Randomly cut springs in a harmonic two-sublattice honeycomb lattice: the zero-point energy

Atoms of mass 1 (A) and 2 (B) on the infinite two-sublattice honeycomb lattice (every bond joins an A to a B) have one displacement x each. An A site (1/2 of all) has 3 neighbours, and a B site has 3 neighbours. A bond costs ½K(x_i − x_j)², with K = 1. Independently, with probability 1/2, each bond is removed.
Bound the quantum ground-state energy per atom, e, with ħ = 1.

Bounds and ranges, including those in percent, are rounded outwards (lower ends down, upper ends up). Gaps and other percentages come from the printed bounds.

Let ξ = 1 or 0 be the factor on a bond's stiffness, so that ξ_k = ⟨ξᵏ⟩ = 1/2 for every k ≥ 1. With D the force-constant matrix in mass-weighted coordinates, e = ½ tr √D per atom. This is 0.699344 to 0.699373 if every ξ = 1, and 0 if every ξ = 0. It is jointly concave in the ξ's and, as a trace norm, jointly convex in their square roots. By Jensen's inequality, the uniform crystal with ξ = 1/2 gives e ≤ 0.495, and that with ξ = 1/4 = ⟨√ξ⟩² gives e ≥ 0.349. The latter is also the energy of two pure domains, up to rounding.

At most μ₀ = 3/4 mode per atom can have ω > 0. The moments μ_k = tr Dᵏ per atom are sums over closed walks on the springs. Staying on one has the weight K(1/m_i + 1/m_j), and stepping to another at the same atom ±K/m. Using one bond j times brings a factor ξ_j:
μ₁ = (9/4)ξ₁ = 9/8
μ₂ = (27/8)ξ₂ + (15/4)ξ₁² = 21/8
μ₃ = (81/16)ξ₃ + (135/8)ξ₁ξ₂ + (27/8)ξ₁³ = 459/64
μ₄ = (243/32)ξ₄ + (135/4)ξ₁ξ₃ + (321/16)ξ₂² + (261/8)ξ₁²ξ₂ = 1365/64

Now 2e sums ω over the modes, and μ_k sums ω²ᵏ. By Hölder's inequality, e ≤ ½√(μ₀μ₁) ≤ 0.4593 and e ≥ ½√(μ₁³/μ₂) ≥ 0.3682. Polynomials that are nonnegative for ω ≥ 0 and have no odd power beyond ω, summed over the modes, do better:
(ω − 1)²(ω − 1.5)²(ω² + 5ω + 7.75) = ω⁶ − 8ω⁴ + 36.4375ω² − 46.875ω + 17.4375 ≥ 0, so 93.75e ≤ 17.4375μ₀ + 36.4375μ₁ − 8μ₂ + μ₃, or e ≤ 0.4293.
ω(ω − 1.5)⁴(ω³ + 6ω² + 13.05ω + 10.8) = ω⁸ − 9.45ω⁶ + 35.4375ω⁴ − 79.734375ω² + 54.675ω ≥ 0, so 109.35e ≥ 79.734375μ₁ − 35.4375μ₂ + 9.45μ₃ − μ₄, or e ≥ 0.3943.

Such polynomials with n double roots need the moments up to μ_2n, and the best roots are Gauss nodes. The moments are exact, from an expansion in the fluctuations of ξ with the listed number of terms.
n | μ_2n/μ_(2n−1) | terms | e ≥ | e ≤ | gap/upper bound | seconds from n − 1 to n
2 | 2.97 | 122 | 0.3988 | 0.4265 | 6.5% | 0.002
3 | 3.27 | 646 | 0.4085 | 0.4208 | 2.9% | 0.004
4 | 3.45 | 3214 | 0.4125 | 0.4190 | 1.6% | 0.009
5 | 3.56 | 15562 | 0.4139 | 0.4182 | 1.0% | 0.05
6 | 3.63 | 73696 | 0.41499 | 0.41770 | 0.65% | 0.3
8 | 3.72 | 1580026 | 0.41586 | 0.41730 | 0.35% | 9
In all, 0.41586 ≤ e ≤ 0.41730.

The random mixture lies 18.9% to 19.4% above two pure domains. At other probabilities, with n = 7:
probability | μ₁ | μ₂ | e ≥ | e ≤ | excess over domains
0.1 | 2.025 | 6.075 | 0.65322 | 0.65472 | 3.7% to 4.1%
0.25 | 1.6875 | 4.640625 | 0.5758 | 0.5798 | 9.7% to 10.6%
0.75 | 0.5625 | 1.078125 | 0.219836 | 0.219945 | 25.73% to 25.81%
0.9 | 0.225 | 0.375 | 0.090351 | 0.090356 | 29.18% to 29.21%